Raising a lower bound one three-body moment at a time: 6 electrons in 5 orbitals of methyl hydroperoxide with its C–O2 bond stretched to 2.50 Å

Methyl hydroperoxide (CH₄O₂, SMILES COO, with its heavy atoms numbered from the left), with its C–O2 bond stretched from 1.40 to 2.50 Å. Bond lengths in Å: C–H5 1.09. We keep 6 electrons in 5 localized RHF/def2-SVP orbitals, and freeze the other 20. Filled in the mean field: 1 = σ(C–O2), 2 = σ(C–H5), 3 = p(O2). Empty: 4 = σ*(C–O2), 5 = σ*(C–H5).

Let a_p and b_p remove an up and a down electron from orbital p, and E_pq = a_p†a_q + b_p†b_q. Then H = Σ h_pq E_pq + ½ Σ (pq|rs) (E_pq E_rs − δ_qr E_ps) is defined by these rounded integrals, with h_pq = h_qp and (pq|rs) = (qp|rs) = (rs|pq). Any others are set to zero. That can drop small repulsion integrals, apart from their mean field, which we add to h. With that and the rounding, this H is only a model of the active space. Energies are in millihartree.
h11 = −2626, h22 = −2364, h33 = −2743, h44 = −2194, h55 = −1470, h12 = −39, h13 = −7, h14 = 314, h15 = 13, h23 = −1, h24 = −54, h25 = −120, h35 = 11, h45 = −102
(11|11) = 563, (11|22) = 266, (11|33) = 573, (11|44) = 427, (11|55) = 259, (22|22) = 711, (22|33) = 187, (22|44) = 425, (22|55) = 637, (33|33) = 797, (33|44) = 368, (33|55) = 184, (44|44) = 514, (44|55) = 411, (55|55) = 628
(12|12) = 9, (13|13) = 31, (14|14) = 161, (15|15) = 7, (24|24) = 31, (25|25) = 152, (34|34) = 12, (45|45) = 23
(11|12) = 13, (11|14) = −130, (11|15) = −12, (11|24) = 18, (11|25) = 40, (11|35) = −4, (11|45) = 16, (22|12) = −9, (22|13) = 3, (22|14) = 114, (22|15) = 23, (22|23) = −4, (22|24) = −7, (22|25) = 9, (22|35) = 3, (33|12) = 8, (33|14) = −208, (33|15) = −19, (33|24) = 13, (33|25) = 18, (33|35) = −9, (33|45) = 16, (44|12) = 10, (44|14) = 45, (44|24) = 12, (44|25) = 97, (44|45) = 2, (55|12) = −9, (55|13) = 2, (55|14) = 109, (55|15) = 21, (55|23) = −3, (55|24) = −5, (55|25) = −15, (55|35) = 3, (55|45) = −4
(12|14) = 2, (12|15) = 4, (12|24) = 16, (12|25) = 11, (12|45) = 11, (13|34) = −19, (13|35) = −2, (14|15) = 13, (14|24) = 2, (14|25) = 36, (14|35) = 4, (14|45) = −7, (15|24) = 9, (15|25) = −7, (15|45) = 10, (24|25) = 7, (24|45) = 23, (25|45) = −3

E₀ is the lowest energy of this finite-basis H for N↑ = 3 up and N↓ = 3 down electrons. Write u_p = a_p†a_p and d_p = b_p†b_p for the occupations. ⟨H⟩ is linear in the moments, the expectation values of normal-ordered products, which make up the reduced density matrices (RDMs). As H is real, we can take the state to be real, so that a product and its adjoint have the same moment. We also average every state over exchanging up and down, so that ⟨d1⟩ = ⟨u1⟩ and so on. Minimizing ⟨H⟩ over all values of the moments that meet a chosen set of necessary conditions is a semidefinite program, and gives a lower bound (the variational 2-RDM method, or bootstrap).

The N-representability conditions that we impose are:
- Sum rules: ⟨(N↑ − 3)X⟩ = ⟨(N↓ − 3)X⟩ = 0, where X is 1, a_p†a_q or b_p†b_q.
- Products of occupations have the moments of some probability distribution over determinants. Any other moment has the box bounds ±0.5.
- The square O†O has ⟨O†O⟩ ≥ 0 for every real combination O of the operators in a chosen basis, so that their moment matrix ⟨A†B⟩ is positive semidefinite. It has a block for each way of changing N↑ and N↓, up to exchanging them: a†a (with b†b and 1), a†b, aa, ba, a†a†, a†b†, a and a†. Complete blocks give the P (pair), Q (hole pair) and G (particle–hole) conditions.

This H is small enough to diagonalize, so we do that first. To make a trial state, we take the main kets of the exact lowest state, and optimize and round their amplitudes. This trial state, which we don't normalize, gives an upper bound. In its kets, pq creates the singlet pair a_p†b_q† + a_q†b_p†, and pp creates a_p†b_p†.
ψ = 200|11 22 33⟩ − 63|22 33 44⟩ + 28|14 22 33⟩ − 18|11 33 55⟩ − 6|14 25 33⟩ − 6|22 33 45⟩ + 6|33 44 55⟩ − 4|11 33 44⟩ − 4|15 24 33⟩ + 4|25 33 44⟩ − 3|11 25 33⟩ − 3|14 33 55⟩ + 3|15 22 33⟩ − |11 33 45⟩
Its energy is U ≈ −9440.611, and its correlation energy, counted from its first ket, is 70. The orbitals hold 1.78, 1.98, 2.00, 0.21 and 0.02 electrons, each rounded separately. By the gap we mean U minus the lower bound, and by a gain or loss a rise or fall of the lower bound.

Let T be a product that moves one or two electrons, and let Π project on a pattern of occupations of some spin orbitals that T leaves alone, its spectators. The Cauchy–Schwarz inequality gives |⟨ΠT⟩| ≤ √(⟨ΠT†T⟩⟨ΠTT†⟩), which is the condition from a 2×2 moment matrix. For T = a1†a2, say, T†T = u2(1 − u1) and TT† = u1(1 − u2). So the right side has the probabilities of the determinants that ΠT acts on and leads to, and our distribution gives both. With one spectator for a T that moves two electrons, or two for a T that moves one, the left sides for all the patterns share a single new three-body moment z: the average of T times the spectators' occupations. Each confines z to an interval, and if the intervals don't meet, the minimizer is ruled out.

We start with these operators in the basis:
Complete blocks: aa, ba, a†a†, a†b†
The bound is then −9477.2.

At each step we add one three-body moment with its inequalities. A candidate's conflict is the highest lower end of its intervals minus the lowest upper end, which is never positive in a true state. We work it out for every new moment whose patterns can all occur. Where it is positive, we shortlist the moments with the largest conflicts, the best by a cheap score that uses ψ, and a few at random. We try each candidate by solving again, and keep the best. Those that we show or work through are picked afterwards: the winner, and a random sample of the others. Choices are made before rounding, and ties or very near ties are broken arbitrarily. Gains, losses and computed bounds follow from the rounded gaps, so a very small gain or loss shows as zero. Moments, matrix entries, weights and other diagnostics are each rounded from unrounded values, so they can disagree in the last digits, or show as zero when small. Numbers are computed in floating point unless they are called proved. Proved bounds are rounded outwards, and the windows between them come from the printed numbers, as do percentages. By the minimizer we mean the optimal moments, taken near their analytic centre if they aren't unique.

Step 1. The gap is 36.6. We try 15 candidates, and show 7.
The off-diagonal moments that lower the minimizer's energy most, relative to ψ, are ⟨a2†b2†b5a5⟩ = −0.17 (−0.09 in ψ; coefficient 304 in ⟨H⟩, counting every term with this moment), ⟨a1†b2†b5a4⟩ = −0.14 (−0.02 in ψ; coefficient 144 in ⟨H⟩), ⟨a1†a2†a5a4⟩ = −0.15 (−0.01 in ψ; coefficient 108 in ⟨H⟩) and ⟨d1a1†a4⟩ = 0.142 (0.123 in ψ; coefficient −520 in ⟨H⟩).
The minimizer's likeliest determinants, leaving out mirror images, have these probabilities (and in ψ): u1u2u3d1d2d3 0.85 (0.87), u2u3u4d2d3d4 0.070 (0.086), u3u4u5d3d4d5 0.026 (0.0008), u1u2u3d2d3d4 0.023 (0.017), u2u3u4d2d3d5 0.0009 (0.0008), u1u3u5d1d3d5 0.0009 (0.0070), u1u3u5d3d4d5 0.0008 (0.0002).
(a) Take T = a1†b2†b5a4 and z = ⟨d1T⟩. The minimizer has ⟨T⟩ = −0.144 (−0.02 in ψ; coefficient 144 in ⟨H⟩).
For d1 = 1, |z| ≤ √(0.00081 × 0.85) = 0.026.
For d1 = 0, |⟨T⟩ − z| ≤ √(0.026 × 0.0225) = 0.024, so −0.168 ≤ z ≤ −0.120.
The conflict is 0.094, and adding z gains 3.2.
(b) Take T = a2†b4†b2a5 and z = ⟨d1T⟩. The minimizer has ⟨T⟩ = −0.00044 (0.0000 in ψ; coefficient 28 in ⟨H⟩).
For d1 = 1, |z| ≤ √(0.00020 × 0.000000000012) = 0.00000.
For d1 = 0, |⟨T⟩ − z| ≤ √(0 × 0.00041) = 0.00000, so −0.00044 ≤ z ≤ −0.00044.
The conflict is 0.00044, and adding z gains 0.0.
Other candidates:
T | spectators | conflict | gain
a1†a2†a5a4 | d2 | 0.12 | 7.2
a1†a2†a5a4 | d4 | 0.092 | 3.2
a1†b2†b5a4 | u5 | 0.14 | 7.8
a2†b2†b5a5 | u4 | 0.078 | 8.0
a4†b4†b5a5 | u2 | 0.0056 | 0.0
We keep T = a2†b2†b5a5 with spectator u4.

Step 2. The gap is 28.57. We try 14 candidates, and show 7.
(a) Take T = a2†a5 and z = ⟨u1d5T⟩. The minimizer has ⟨T⟩ = −0.020 (−0.0211 in ψ; coefficient −480 in ⟨H⟩), ⟨u1T⟩ = 0.007 (−0.015 in ψ; coefficient 144 in ⟨H⟩) and ⟨d5T⟩ = 0.004 (0.0022 in ψ; coefficient −60 in ⟨H⟩).
For u1 = 1 and d5 = 1, |z| ≤ √(0.011 × 0) = 0.000.
For u1 = 1 and d5 = 0, |⟨u1T⟩ − z| ≤ √(0.00021 × 0.85) = 0.013, so −0.006 ≤ z ≤ 0.020.
For u1 = 0 and d5 = 1, |⟨d5T⟩ − z| ≤ √(0.014 × 0.0022) = 0.006, so −0.002 ≤ z ≤ 0.010.
For u1 = 0 and d5 = 0, |⟨T⟩ − ⟨u1T⟩ − ⟨d5T⟩ + z| ≤ √(0.00059 × 0.12) = 0.008, so 0.023 ≤ z ≤ 0.039.
The conflict is 0.023, and adding z gains 1.02.
(b) Take T = a1†a2†a5a4 and z = ⟨d2T⟩. The minimizer has ⟨T⟩ = −0.102 (−0.01 in ψ; coefficient 108 in ⟨H⟩).
For d2 = 1, |z| ≤ √(0.00059 × 0.84) = 0.022.
For d2 = 0, |⟨T⟩ − z| ≤ √(0.014 × 0) = 0.000, so −0.102 ≤ z ≤ −0.102.
The conflict is 0.080, and adding z gains 2.93.
Other candidates:
T | spectators | conflict | gain
a2†a5 | u1, d2 | 0.022 | 1.02
a2†a5 | u4, d5 | 0.022 | 1.10
a2†a5 | d1, d5 | 0.019 | 1.13
a2†b2†b4a4 | u5 | 0.053 | 0.81
a3†b4†b5a4 | d3 | 0.00077 | 0.00
We keep T = a1†a2†a5a4 with spectator d2.

Step 3. The gap is 25.64. We try 16 candidates, and show 11.
Off the diagonal, the energy is lowered most by ⟨d1a1†a4⟩ = 0.148 (0.123 in ψ; coefficient −520 in ⟨H⟩), ⟨a2†b2†b5a5⟩ = −0.13 (−0.09 in ψ; coefficient 304 in ⟨H⟩), ⟨a1†b2†b5a4⟩ = −0.10 (−0.02 in ψ; coefficient 144 in ⟨H⟩) and ⟨u4a2†a5⟩ = −0.038 (−0.006 in ψ; coefficient 296 in ⟨H⟩).
Take T = a1†a5†a4a2 and z = ⟨d2T⟩. The minimizer has ⟨T⟩ = 0.034 (−0.01 in ψ; coefficient −100 in ⟨H⟩).
For d2 = 1, |z| ≤ √(0.12 × 0) = 0.000.
For d2 = 0, |⟨T⟩ − z| ≤ √(0.0060 × 0.011) = 0.008, so 0.026 ≤ z ≤ 0.042.
The conflict is 0.026, and adding z gains 1.78.
Other candidates:
T | spectators | conflict | gain
a1†a2 | u5, d5 | 0.0053 | 0.48
a1†a4 | u2, d1 | 0.0086 | 0.80
a1†a4 | u2, d5 | 0.0040 | 0.22
a2†a4 | u5, d5 | 0.020 | 0.12
a2†a5 | u1, d2 | 0.014 | 0.74
a2†a5 | u4, d2 | 0.014 | 0.84
a1†b2†b5a4 | u5 | 0.026 | 0.77
a1†b2†b5a4 | d1 | 0.034 | 0.09
a1†b2†b5a4 | d4 | 0.034 | 0.08
a2†b2†b4a4 | u5 | 0.035 | 0.49
We keep T = a1†a5†a4a2 with spectator d2.

Step 4. The gap is 23.86. We try 15 candidates, and show 6.
The minimizer's likeliest determinants, leaving out mirror images, have these probabilities (and in ψ): u1u2u3d1d2d3 0.82 (0.87), u2u3u4d2d3d4 0.089 (0.086), u1u2u3d2d3d4 0.023 (0.017), u2u3u4d3d4d5 0.0068 (0.0003), u1u3u5d1d3d5 0.0066 (0.0070), u3u4u5d3d4d5 0.0049 (0.0008), u1u3u5d3d4d5 0.0026 (0.0002).
(a) Take T = a1†b2†b4a2 and z = ⟨u3T⟩. The minimizer has ⟨T⟩ = 0.00302 (−0.001 in ψ; coefficient 64 in ⟨H⟩).
For u3 = 1, |z| ≤ √(0.00755 × 0.000869) = 0.00256.
For u3 = 0, |⟨T⟩ − z| ≤ √(0.000077 × 0) = 0.00000, so 0.00302 ≤ z ≤ 0.00302.
The conflict is 0.00046, and adding z gains 0.00.
(b) Take T = a2†b2†b4a4 and z = ⟨u5T⟩. The minimizer has ⟨T⟩ = −0.038 (−0.017 in ψ; coefficient 62 in ⟨H⟩).
For u5 = 1, |z| ≤ √(0.0051 × 0) = 0.000.
For u5 = 0, |⟨T⟩ − z| ≤ √(0 × 0.82) = 0.000, so −0.038 ≤ z ≤ −0.038.
The conflict is 0.038, and adding z gains 0.56.
Other candidates:
T | spectators | conflict | gain
a2†a5 | u4, d5 | 0.013 | 0.71
a1†b2†b5a4 | u2 | 0.022 | 0.58
a1†b2†b5a4 | d1 | 0.035 | 0.14
a2†b2†b4a4 | u1 | 0.029 | 0.26
We keep T = a2†a5 with spectators u4 and d5.

Step 5. The gap is 23.15. We try 15 candidates, and show 9.
Off the diagonal, the energy is lowered most by ⟨a1†b2†b5a4⟩ = −0.10 (−0.02 in ψ; coefficient 144 in ⟨H⟩), ⟨d1a1†a4⟩ = 0.142 (0.123 in ψ; coefficient −520 in ⟨H⟩), ⟨a1†a2†a5a4⟩ = −0.09 (−0.01 in ψ; coefficient 108 in ⟨H⟩) and ⟨u4a2†a5⟩ = −0.033 (−0.006 in ψ; coefficient 296 in ⟨H⟩).
(a) Take T = a1†a2†a5a4 and z = ⟨d1T⟩. The minimizer has ⟨T⟩ = −0.093 (−0.01 in ψ; coefficient 108 in ⟨H⟩).
For d1 = 1, |z| ≤ √(0.00217 × 0.83) = 0.042.
For d1 = 0, |⟨T⟩ − z| ≤ √(0.0126 × 0.023) = 0.017, so −0.110 ≤ z ≤ −0.076.
The conflict is 0.034, and adding z gains 0.22.
(b) Take T = a2†b2†b4a4 and z = ⟨u1T⟩. The minimizer has ⟨T⟩ = −0.0272 (−0.017 in ψ; coefficient 62 in ⟨H⟩).
For u1 = 1, |z| ≤ √(0.0000649 × 0.83) = 0.0073.
For u1 = 0, |⟨T⟩ − z| ≤ √(0.0030 × 0.00027) = 0.0009, so −0.0281 ≤ z ≤ −0.0263.
The conflict is 0.0190, and adding z gains 0.10.
Other candidates:
T | spectators | conflict | gain
a1†a2†a5a4 | d4 | 0.034 | 0.21
a4†a5 | u1, d2 | 0.0080 | 0.31
a1†b1†b4a4 | u5 | 0.011 | 1.14
a1†b1†b5a5 | u4 | 0.0066 | 0.01
a2†b2†b4a4 | u5 | 0.026 | 0.30
a1†b3†b2a5 | d5 | 0.0011 | 0.01
a1†b3†b5a4 | u3 | 0.0019 | 0.00
We keep T = a1†b1†b4a4 with spectator u5.

Step 6. The gap is 22.01. We try 17 candidates, and show 11.
(a) Take T = a4†a5 and z = ⟨u2d2T⟩. The minimizer has ⟨T⟩ = 0.0166 (0.010 in ψ; coefficient −408 in ⟨H⟩), ⟨u2T⟩ = 0.0158 (0.010 in ψ; coefficient −28 in ⟨H⟩) and ⟨d2T⟩ = 0.0218 (0.010 in ψ; coefficient 0 in ⟨H⟩).
For u2 = 1 and d2 = 1, |z| ≤ √(0.000530 × 0.117) = 0.0079.
For u2 = 1 and d2 = 0, |⟨u2T⟩ − z| ≤ √(0.00155 × 0.0064) = 0.0031, so 0.0127 ≤ z ≤ 0.0189.
For u2 = 0 and d2 = 1, |⟨d2T⟩ − z| ≤ √(0.00081 × 0.0016) = 0.0011, so 0.0207 ≤ z ≤ 0.0229.
For u2 = 0 and d2 = 0, |⟨T⟩ − ⟨u2T⟩ − ⟨d2T⟩ + z| ≤ √(0.010 × 0) = 0.0000, so 0.0210 ≤ z ≤ 0.0210.
The conflict is 0.0131, and adding z gains 0.46.
(b) Take T = a2†b2†b4a4 and z = ⟨u3T⟩. The minimizer has ⟨T⟩ = −0.027 (−0.017 in ψ; coefficient 62 in ⟨H⟩).
For u3 = 1, |z| ≤ √(0 × 0.83) = 0.000.
For u3 = 0, |⟨T⟩ − z| ≤ √(0.00010 × 0) = 0.000, so −0.027 ≤ z ≤ −0.027.
The conflict is 0.027, and adding z gains 0.12.
Other candidates:
T | spectators | conflict | gain
a1†a4 | u2, d1 | 0.0093 | 0.16
a2†a4 | u1, d5 | 0.017 | 0.05
a2†a4 | u5, d5 | 0.017 | 0.07
a2†a5 | u3, d3 | 0.00023 | 0.00
a4†a5 | u1, d2 | 0.014 | 0.45
a1†b1†b4a2 | u4 | 0.0038 | 0.01
a1†b1†b5a4 | d2 | 0.028 | 0.31
a1†b1†b5a4 | d4 | 0.025 | 0.31
a2†b2†b4a4 | u1 | 0.018 | 0.12
We keep T = a4†a5 with spectators u2 and d2.

Step 7. The gap is 21.55. We try 18 candidates, and show 8.
Off the diagonal, the energy is lowered most by ⟨a1†b2†b5a4⟩ = −0.09 (−0.02 in ψ; coefficient 144 in ⟨H⟩), ⟨d1a1†a4⟩ = 0.139 (0.123 in ψ; coefficient −520 in ⟨H⟩), ⟨a2†b2†b5a5⟩ = −0.117 (−0.090 in ψ; coefficient 304 in ⟨H⟩) and ⟨a1†a2†a5a4⟩ = −0.08 (−0.01 in ψ; coefficient 108 in ⟨H⟩).
The minimizer's likeliest determinants, leaving out mirror images, have these probabilities (and in ψ): u1u2u3d1d2d3 0.83 (0.87), u2u3u4d2d3d4 0.10 (0.086), u1u2u3d2d3d4 0.018 (0.017), u2u3u4d3d4d5 0.0060 (0.0003), u1u3u5d1d3d5 0.0051 (0.0070), u1u3u5d3d4d5 0.0049 (0.0002), u1u2u3d1d2d4 0.0016 (0.0000).
(a) Take T = a1†a4 and z = ⟨u5d1T⟩. The minimizer has ⟨T⟩ = 0.0889 (0.083 in ψ; coefficient 1256 in ⟨H⟩), ⟨d1T⟩ = 0.1393 (0.123 in ψ; coefficient −520 in ⟨H⟩) and ⟨u5T⟩ = 0.0016 (0.0004 in ψ; coefficient 396 in ⟨H⟩).
For u5 = 1 and d1 = 1, |z| ≤ √(0.0063 × 0.00553) = 0.0059.
For u5 = 1 and d1 = 0, |⟨u5T⟩ − z| ≤ √(0.0060 × 0.00577) = 0.0059, so −0.0043 ≤ z ≤ 0.0075.
For u5 = 0 and d1 = 1, |⟨d1T⟩ − z| ≤ √(0.01874 × 0.8311) = 0.1248, so 0.0145 ≤ z ≤ 0.2641.
For u5 = 0 and d1 = 0, |⟨T⟩ − ⟨d1T⟩ − ⟨u5T⟩ + z| ≤ √(0.1026 × 0.01916) = 0.0443, so 0.0077 ≤ z ≤ 0.0963.
The conflict is 0.0086, and adding z gains 0.13.
(b) Take T = a1†b3†b5a4 and z = ⟨d4T⟩. The minimizer has ⟨T⟩ = −0.0098 (0.000 in ψ; coefficient 16 in ⟨H⟩).
For d4 = 1, |z| ≤ √(0 × 0.019) = 0.0000.
For d4 = 0, |⟨T⟩ − z| ≤ √(0 × 0.83) = 0.0000, so −0.0098 ≤ z ≤ −0.0098.
The conflict is 0.0098, and adding z gains 0.01.
Other candidates:
T | spectators | conflict | gain
a1†a4 | u2, d4 | 0.0091 | 0.18
a1†a4 | u5, d4 | 0.0090 | 0.17
a1†a4 | d1, d5 | 0.0071 | 0.13
a1†a5 | u2, d4 | 0.016 | 0.01
a1†b1†b5a4 | d2 | 0.031 | 0.39
a1†b3†b1a4 | d2 | 0.00068 | 0.00
We keep T = a1†b1†b5a4 with spectator d2.

Step 8. The gap is 21.16. We try 19 candidates, and show 8.
(a) Take T = a1†a4 and z = ⟨d1d2T⟩. The minimizer has ⟨T⟩ = 0.0893 (0.083 in ψ; coefficient 1256 in ⟨H⟩), ⟨d1T⟩ = 0.1405 (0.123 in ψ; coefficient −520 in ⟨H⟩) and ⟨d2T⟩ = 0.0860 (0.082 in ψ; coefficient 456 in ⟨H⟩).
For d1 = 1 and d2 = 1, |z| ≤ √(0.01856 × 0.8335) = 0.1244.
For d1 = 1 and d2 = 0, |⟨d1T⟩ − z| ≤ √(0.0061 × 0.00520) = 0.0056, so 0.1349 ≤ z ≤ 0.1461.
For d1 = 0 and d2 = 1, |⟨d2T⟩ − z| ≤ √(0.1039 × 0.01797) = 0.0432, so 0.0428 ≤ z ≤ 0.1292.
For d1 = 0 and d2 = 0, |⟨T⟩ − ⟨d1T⟩ − ⟨d2T⟩ + z| ≤ √(0.00545 × 0.0066) = 0.0060, so 0.1312 ≤ z ≤ 0.1432.
The conflict is 0.0105, and adding z gains 0.34.
(b) Take T = a2†a4 and z = ⟨u5d5T⟩. The minimizer has ⟨T⟩ = −0.0085 (0.000 in ψ; coefficient −216 in ⟨H⟩), ⟨u5T⟩ = 0.0033 (0.0006 in ψ; coefficient −8 in ⟨H⟩) and ⟨d5T⟩ = 0.0000 (−0.00019 in ψ; coefficient −20 in ⟨H⟩).
For u5 = 1 and d5 = 1, |z| ≤ √(0.0050 × 0) = 0.0000.
For u5 = 1 and d5 = 0, |⟨u5T⟩ − z| ≤ √(0.0071 × 0.00157) = 0.0033, so 0.0000 ≤ z ≤ 0.0066.
For u5 = 0 and d5 = 1, |⟨d5T⟩ − z| ≤ √(0.00032 × 0.0018) = 0.0008, so −0.0008 ≤ z ≤ 0.0008.
For u5 = 0 and d5 = 0, |⟨T⟩ − ⟨u5T⟩ − ⟨d5T⟩ + z| ≤ √(0 × 0.85) = 0.0000, so 0.0118 ≤ z ≤ 0.0118.
The conflict is 0.0118, and adding z gains 0.02.
Other candidates:
T | spectators | conflict | gain
a1†a4 | u2, d4 | 0.010 | 0.20
a1†a4 | d2, d4 | 0.0079 | 0.25
a1†b1†b5a5 | u2 | 0.019 | 0.05
a1†b1†b5a5 | u4 | 0.019 | 0.06
a1†b2†b5a4 | u2 | 0.013 | 0.25
a2†b2†b4a4 | u1 | 0.015 | 0.13
We keep T = a1†a4 with spectators d1 and d2.

Step 9. The gap is 20.82. We try 17 candidates, and show 9.
Off the diagonal, the energy is lowered most by ⟨a1†b2†b5a4⟩ = −0.09 (−0.02 in ψ; coefficient 144 in ⟨H⟩), ⟨d1a1†a4⟩ = 0.139 (0.123 in ψ; coefficient −520 in ⟨H⟩), ⟨a2†b2†b5a5⟩ = −0.117 (−0.090 in ψ; coefficient 304 in ⟨H⟩) and ⟨a1†a2†a5a4⟩ = −0.08 (−0.01 in ψ; coefficient 108 in ⟨H⟩).
Take T = a2†a4 and z = ⟨u5d1T⟩. The minimizer has ⟨T⟩ = −0.0104 (0.000 in ψ; coefficient −216 in ⟨H⟩), ⟨d1T⟩ = −0.0115 (0.000 in ψ; coefficient 72 in ⟨H⟩) and ⟨u5T⟩ = 0.0035 (0.0006 in ψ; coefficient −8 in ⟨H⟩).
For u5 = 1 and d1 = 1, |z| ≤ √(0.0046 × 0.00153) = 0.0027.
For u5 = 1 and d1 = 0, |⟨u5T⟩ − z| ≤ √(0.0066 × 0.00044) = 0.0017, so 0.0018 ≤ z ≤ 0.0052.
For u5 = 0 and d1 = 1, |⟨d1T⟩ − z| ≤ √(0.0000405 × 0.83) = 0.0058, so −0.0173 ≤ z ≤ −0.0057.
For u5 = 0 and d1 = 0, |⟨T⟩ − ⟨d1T⟩ − ⟨u5T⟩ + z| ≤ √(0.00042 × 0.0214) = 0.0030, so −0.0006 ≤ z ≤ 0.0054.
The conflict is 0.0075, and adding z gains 0.01.
Other candidates:
T | spectators | conflict | gain
a1†a4 | d3, d5 | 0.0016 | 0.11
a2†a4 | u1, d5 | 0.0075 | 0.01
a1†b1†b5a5 | u2 | 0.017 | 0.04
a1†b1†b5a5 | u4 | 0.017 | 0.06
a1†b2†b5a4 | d1 | 0.015 | 0.31
a1†b2†b5a4 | d4 | 0.017 | 0.30
a1†b4†b3a2 | u3 | 0.00023 | 0.00
a1†b5†b2a4 | u2 | 0.018 | 0.59
We keep T = a1†b5†b2a4 with spectator u2.

Step 10. The gap is 20.23. We try 18 candidates, and show 7.
The minimizer's likeliest determinants, leaving out mirror images, have these probabilities (and in ψ): u1u2u3d1d2d3 0.82 (0.87), u2u3u4d2d3d4 0.094 (0.086), u1u2u3d2d3d4 0.020 (0.017), u1u3u5d1d3d5 0.0059 (0.0070), u2u3u4d3d4d5 0.0054 (0.0003), u1u3u5d3d4d5 0.0039 (0.0002), u1u2u3d1d2d4 0.0039 (0.0000).
(a) Take T = a1†a3 and z = ⟨d4d5T⟩. The minimizer has ⟨T⟩ = 0.0089 (0.000 in ψ; coefficient −28 in ⟨H⟩), ⟨d4T⟩ = 0.0109 (0.000 in ψ; coefficient 0 in ⟨H⟩) and ⟨d5T⟩ = −0.0092 (0.000 in ψ; coefficient 8 in ⟨H⟩).
For d4 = 1 and d5 = 1, |z| ≤ √(0.0063 × 0.00080) = 0.0022.
For d4 = 1 and d5 = 0, |⟨d4T⟩ − z| ≤ √(0.101 × 0.000116) = 0.0034, so 0.0075 ≤ z ≤ 0.0143.
For d4 = 0 and d5 = 1, |⟨d5T⟩ − z| ≤ √(0.0055 × 0.00097) = 0.0023, so −0.0115 ≤ z ≤ −0.0069.
For d4 = 0 and d5 = 0, |⟨T⟩ − ⟨d4T⟩ − ⟨d5T⟩ + z| ≤ √(0.0216 × 0.00424) = 0.0096, so −0.0168 ≤ z ≤ 0.0024.
The conflict is 0.0144, and adding z gains 0.05.
(b) Take T = a2†b2†b4a4 and z = ⟨u5T⟩. The minimizer has ⟨T⟩ = −0.029 (−0.017 in ψ; coefficient 62 in ⟨H⟩).
For u5 = 1, |z| ≤ √(0.0016 × 0.00032) = 0.001.
For u5 = 0, |⟨T⟩ − z| ≤ √(0.000036 × 0.82) = 0.005, so −0.034 ≤ z ≤ −0.024.
The conflict is 0.023, and adding z gains 0.37.
Other candidates:
T | spectators | conflict | gain
a1†a5 | u4, d4 | 0.012 | 0.01
a4†a5 | u1, d4 | 0.0069 | 0.12
a1†b1†b3a3 | u4 | 0.00061 | 0.00
a1†b2†b5a4 | u5 | 0.012 | 0.25
a1†b5†b1a5 | u2 | 0.0027 | 0.00
We keep T = a2†b2†b4a4 with spectator u5.

Step 11. The gap is 19.86. We try 18 candidates, and show 9.
Off the diagonal, the energy is lowered most by ⟨d1a1†a4⟩ = 0.142 (0.123 in ψ; coefficient −520 in ⟨H⟩), ⟨d3a1†a4⟩ = 0.094 (0.083 in ψ; coefficient −832 in ⟨H⟩), ⟨a1†b2†b5a4⟩ = −0.09 (−0.02 in ψ; coefficient 144 in ⟨H⟩) and ⟨a2†b2†b5a5⟩ = −0.117 (−0.090 in ψ; coefficient 304 in ⟨H⟩).
(a) Take T = a1†a3 and z = ⟨d4d5T⟩. The minimizer has ⟨T⟩ = 0.0086 (0.000 in ψ; coefficient −28 in ⟨H⟩), ⟨d4T⟩ = 0.0107 (0.000 in ψ; coefficient 0 in ⟨H⟩) and ⟨d5T⟩ = −0.0092 (0.000 in ψ; coefficient 8 in ⟨H⟩).
For d4 = 1 and d5 = 1, |z| ≤ √(0.0061 × 0.00052) = 0.0018.
For d4 = 1 and d5 = 0, |⟨d4T⟩ − z| ≤ √(0.102 × 0.000107) = 0.0033, so 0.0074 ≤ z ≤ 0.0140.
For d4 = 0 and d5 = 1, |⟨d5T⟩ − z| ≤ √(0.0055 × 0.00122) = 0.0026, so −0.0118 ≤ z ≤ −0.0066.
For d4 = 0 and d5 = 0, |⟨T⟩ − ⟨d4T⟩ − ⟨d5T⟩ + z| ≤ √(0.0224 × 0.00401) = 0.0095, so −0.0166 ≤ z ≤ 0.0024.
The conflict is 0.0140, and adding z gains 0.06.
(b) Take T = a1†a4 and z = ⟨d2d5T⟩. The minimizer has ⟨T⟩ = 0.0912 (0.083 in ψ; coefficient 1256 in ⟨H⟩), ⟨d2T⟩ = 0.0887 (0.082 in ψ; coefficient 456 in ⟨H⟩) and ⟨d5T⟩ = −0.0020 (0.0006 in ψ; coefficient 436 in ⟨H⟩).
For d2 = 1 and d5 = 1, |z| ≤ √(0.00055 × 0.00034) = 0.0004.
For d2 = 1 and d5 = 0, |⟨d2T⟩ − z| ≤ √(0.1224 × 0.8465) = 0.3219, so −0.2332 ≤ z ≤ 0.4106.
For d2 = 0 and d5 = 1, |⟨d5T⟩ − z| ≤ √(0.01114 × 0.0116) = 0.0114, so −0.0134 ≤ z ≤ 0.0094.
For d2 = 0 and d5 = 0, |⟨T⟩ − ⟨d2T⟩ − ⟨d5T⟩ + z| ≤ √(0.000011 × 0.000059) = 0.0000, so −0.0045 ≤ z ≤ −0.0045.
The conflict is 0.0041, and adding z gains 0.37.
Other candidates:
T | spectators | conflict | gain
a1†a5 | u4, d4 | 0.011 | 0.02
a4†a5 | u1, d4 | 0.0068 | 0.12
a4†a5 | u2, d3 | 0.0081 | 0.09
a4†a5 | u2, d4 | 0.0053 | 0.14
a1†b1†b5a5 | u4 | 0.010 | 0.03
a1†b2†b5a4 | u2 | 0.010 | 0.18
a1†b2†b5a4 | d4 | 0.010 | 0.13
We keep T = a1†a4 with spectators d2 and d5.

Step 12. The gap is 19.49. We try 15 candidates, and show 11.
(a) Take T = a1†b1†b5a5 and z = ⟨u3T⟩. The minimizer has ⟨T⟩ = −0.0122 (−0.001 in ψ; coefficient 14 in ⟨H⟩).
For u3 = 1, |z| ≤ √(0 × 0.83) = 0.0000.
For u3 = 0, |⟨T⟩ − z| ≤ √(0 × 0.0037) = 0.0000, so −0.0122 ≤ z ≤ −0.0122.
The conflict is 0.0122, and adding z gains 0.01.
(b) Take T = a2†b5†b3a5 and z = ⟨d1T⟩. The minimizer has ⟨T⟩ = 0.00108 (0.0000 in ψ; coefficient 0 in ⟨H⟩).
For d1 = 1, |z| ≤ √(0.00171 × 0.000423) = 0.00085.
For d1 = 0, |⟨T⟩ − z| ≤ √(0.0061 × 0) = 0.00000, so 0.00108 ≤ z ≤ 0.00108.
The conflict is 0.00023, and adding z gains 0.00.
Other candidates:
T | spectators | conflict | gain
a1†a3 | d1, d4 | 0.010 | 0.08
a1†a3 | d2, d5 | 0.011 | 0.08
a1†a3 | d4, d5 | 0.013 | 0.05
a1†a5 | d1, d5 | 0.0017 | 0.02
a2†a4 | u1, d4 | 0.0051 | 0.01
a1†b1†b5a5 | u2 | 0.012 | 0.01
a1†b2†b4a5 | u4 | 0.014 | 0.02
a1†b2†b5a4 | u2 | 0.013 | 0.32
a1†b2†b5a4 | d4 | 0.010 | 0.13
We keep T = a1†b2†b5a4 with spectator u2.

Step 13. The gap is 19.17. We try 15 candidates, and show 9.
Off the diagonal, the energy is lowered most by ⟨d1a1†a4⟩ = 0.140 (0.123 in ψ; coefficient −520 in ⟨H⟩), ⟨d4a2†a5⟩ = −0.029 (−0.008 in ψ; coefficient 388 in ⟨H⟩), ⟨a1†b2†b5a4⟩ = −0.08 (−0.02 in ψ; coefficient 144 in ⟨H⟩) and ⟨a1†a2†a5a4⟩ = −0.08 (−0.01 in ψ; coefficient 108 in ⟨H⟩).
The minimizer's likeliest determinants, leaving out mirror images, have these probabilities (and in ψ): u1u2u3d1d2d3 0.82 (0.87), u2u3u4d2d3d4 0.10 (0.086), u1u2u3d2d3d4 0.020 (0.017), u1u3u5d1d3d5 0.0062 (0.0070), u2u3u4d3d4d5 0.0057 (0.0003), u1u2u3d1d2d4 0.0050 (0.0000), u1u3u5d3d4d5 0.0031 (0.0002).
(a) Take T = a1†a4 and z = ⟨u5d4T⟩. The minimizer has ⟨T⟩ = 0.08845 (0.083 in ψ; coefficient 1256 in ⟨H⟩), ⟨u5T⟩ = 0.00190 (0.0004 in ψ; coefficient 396 in ⟨H⟩) and ⟨d4T⟩ = −0.05376 (−0.039 in ψ; coefficient 180 in ⟨H⟩).
For u5 = 1 and d4 = 1, |z| ≤ √(0.00683 × 0.004933) = 0.00580.
For u5 = 1 and d4 = 0, |⟨u5T⟩ − z| ≤ √(0.004255 × 0.00618) = 0.00513, so −0.00323 ≤ z ≤ 0.00703.
For u5 = 0 and d4 = 1, |⟨d4T⟩ − z| ≤ √(0.1011 × 0.02657) = 0.05183, so −0.10559 ≤ z ≤ −0.00193.
For u5 = 0 and d4 = 0, |⟨T⟩ − ⟨u5T⟩ − ⟨d4T⟩ + z| ≤ √(0.02269 × 0.8196) = 0.13637, so −0.27668 ≤ z ≤ −0.00394.
The conflict is 0.00071, and adding z gains 0.00.
(b) Take T = a1†a4 and z = ⟨d4d5T⟩. The minimizer has ⟨T⟩ = 0.0885 (0.083 in ψ; coefficient 1256 in ⟨H⟩), ⟨d4T⟩ = −0.0538 (−0.039 in ψ; coefficient 180 in ⟨H⟩) and ⟨d5T⟩ = 0.0012 (0.0006 in ψ; coefficient 436 in ⟨H⟩).
For d4 = 1 and d5 = 1, |z| ≤ √(0.0068 × 0.00426) = 0.0054.
For d4 = 1 and d5 = 0, |⟨d4T⟩ − z| ≤ √(0.1012 × 0.02725) = 0.0525, so −0.1063 ≤ z ≤ −0.0013.
For d4 = 0 and d5 = 1, |⟨d5T⟩ − z| ≤ √(0.00540 × 0.0068) = 0.0061, so −0.0049 ≤ z ≤ 0.0073.
For d4 = 0 and d5 = 0, |⟨T⟩ − ⟨d4T⟩ − ⟨d5T⟩ + z| ≤ √(0.02154 × 0.8190) = 0.1328, so −0.2739 ≤ z ≤ −0.0083.
The conflict is 0.0034, and adding z gains 0.05.
Other candidates:
T | spectators | conflict | gain
a1†a3 | u2, d5 | 0.010 | 0.07
a1†a3 | d2, d5 | 0.011 | 0.09
a1†a4 | d3, d5 | 0.0027 | 0.15
a1†b1†b5a5 | u4 | 0.011 | 0.02
a1†b2†b4a5 | u4 | 0.019 | 0.05
a1†b2†b4a5 | d5 | 0.014 | 0.05
a1†b5†b4a2 | d1 | 0.0087 | 0.03
We keep T = a1†a4 with spectators d3 and d5.

With 13 three-body moments, the bound is −9459.63 and the gap is 19.02. We stop here to keep the program small. This is what each of the earlier moments is now worth:
T | spectators | gain when added | loss if removed now
a2†b2†b5a5 | u4 | 8.0 | 0.86
a1†a2†a5a4 | d2 | 2.93 | 0.58
a1†a5†a4a2 | d2 | 1.78 | 1.53
a2†a5 | u4, d5 | 0.71 | 0.01
a1†b1†b4a4 | u5 | 1.14 | 2.11
a4†a5 | u2, d2 | 0.46 | 0.49
a1†b1†b5a4 | d2 | 0.39 | 0.19
a1†a4 | d1, d2 | 0.34 | 0.49
a1†b5†b2a4 | u2 | 0.59 | 1.31
a2†b2†b4a4 | u5 | 0.37 | 0.30
a1†a4 | d2, d5 | 0.37 | 0.31
a1†b2†b5a4 | u2 | 0.32 | 0.35
For comparison, complete P, Q and G conditions with our distribution over determinants but none of these inequalities would leave a gap of 2.259. Adding the T1 and T2 conditions as well, ⟨O†O + OO†⟩ ≥ 0 for every cubic O, would leave 0.305.

The sum-of-squares certificate for the conditions that we chose, rounded to rational numbers and verified in exact arithmetic, proves E₀ ≥ −9459.63.

With the trial state, we have proved −9459.63 ≤ E₀ ≤ −9440.61, a window of 19.02, or 27% of ψ's correlation energy. Our earlier diagonalization gave E₀ ≈ −9440.92, so the lower bound is off by 18.71 and the upper by 0.31.